Two unequal rooms joined by two doors

The hard box 0 < x < 19, 0 < y < 11 has a thin hard wall at x = 13, open for 0 < y < 3 and 5 < y < 9. Bound the lowest levels of the continuum −∇².

Bounds, including those on the lowest level's shift, are rounded outwards (lower ones down, upper ones up). Gaps, percentages and the shift come from the printed numbers.

Without the wall, the first levels are 482π²/43681 = 0.1089 and 845π²/43681 = 0.1909. With the doors shut, the first is 290π²/20449 = 0.139967005. At energy E, the mode sin qy with q = mπ/11 has κ = √(q² − E), and with unit value at the wall and zero at both ends, its slope drops there by D = κ(coth 13κ + coth 6κ).

Weinstein's method lowers the levels by relaxing ψ = 0 on the wall to the single condition ∫gψ dy = 0. Take g = 6 on (3, 3.25), 4 on (3.25, 4.75), 12 on (4.75, 5), 10 on (9, 9.25) and 1 on (9.25, 11), so that G = ∫g sin qy dy = [6 cos(3q) − 2 cos(13q/4) + 8 cos(19q/4) − 12 cos(5q) + 10 cos(9q) − 9 cos(37q/4) − cos(11q)]/q. At E = 0.133:

m | κ | D | G | G²/D ≤
1 | 0.22679i | −1.110 | 11.2393 | −113.8
2 | 0.43962 | 0.8838 | 3.913 | 17.4
3 | 0.7753 | 1.551 | 0.096 | 0.1
4 | 1.0826 | 2.165 | −11.152 | 57.5
5 | 1.3806 | 2.761 | 0.142 | 0.1
6 | 1.6743 | 3.349 | 2.859 | 2.5
7 | 1.9657 | 3.931 | 2.518 | 1.7
8 | 2.2555 | 4.511 | 0.684 | 0.2
9 | 2.5444 | 5.089 | −2.830 | 1.6
10 | 2.8326 | 5.665 | 3.137 | 1.8

The later terms add at most 14.8, for a total of at most −16.1. A negative total means that the constraint removes the one level below E, so λ₁ ≥ 0.133. From above, let ψ solve −∇²ψ = Eψ in each room. Across the doors it is piecewise linear, with 0 at the ends and 2 at 1.5, 2 at 2.5, 4 at 5.5, 6 at 7 and 3 at 8.5. Its transform is F = [4/3 sin(3q/2) + 4 sin(5q/2) − 4 sin(3q) − 8 sin(5q) + 20/3 sin(11q/2) + 10/3 sin(7q) + 4 sin(17q/2) − 6 sin(9q)]/q². At E = 0.135:

m | κ | D | F | F²D ≤
1 | 0.231156i | −1.639 | 16.013 | −420.2
2 | 0.43734 | 0.8793 | −6.948 | 42.5
3 | 0.7740 | 1.548 | −0.573 | 0.6
4 | 1.0817 | 2.163 | 11.192 | 271.0
5 | 1.380 | 2.760 | −0.704 | 1.4
6 | 1.6737 | 3.347 | −1.764 | 10.5
7 | 1.965 | 3.930 | −0.217 | 0.2
8 | 2.255 | 4.510 | −0.410 | 0.8
9 | 2.544 | 5.088 | 0.554 | 1.6
10 | 2.8323 | 5.665 | −1.516 | 13.1

The later terms add at most 49.9, for a total of at most −28.6. This has the sign of ∫|∇ψ|² − Eψ², so λ₁ ≤ 0.135. With several functions of each kind the sums become matrices, whose negative eigenvalues count the levels. The first row below starts afresh, with a constant g on each piece of wall and a single hat function in each door, and later rows subdivide these, most finely near the wall's tips.

functions g, ψ | λ₁ | λ₂ | λ₃ | λ₄ | λ₁'s gap/shift | time
2, 2 | 0.1328 to 0.1361 | 0.256 to 0.284 | 0.3300 to 0.3334 | 0.3775 to 0.3816 | 57% | 70 ms
10, 8 | 0.13398 to 0.13447 | 0.2662 to 0.2701 | 0.3310 to 0.3315 | 0.3794 to 0.3800 | 8.5% | 0.1 s
17, 18 | 0.13413 to 0.13425 | 0.2674 to 0.2684 | 0.3311 to 0.3313 | 0.3796 to 0.3798 | 2.1% | 0.2 s
34, 36 | 0.134183 to 0.134196 | 0.2677 to 0.2679 | 0.3311 to 0.3312 | 0.3796 to 0.3797 | 0.23% | 0.3 s

The shift of λ₁ from the shut room is 0.005771 to 0.005785, and the table divides by the first. That is 19% of what removing the wall would give, with 64% of it open.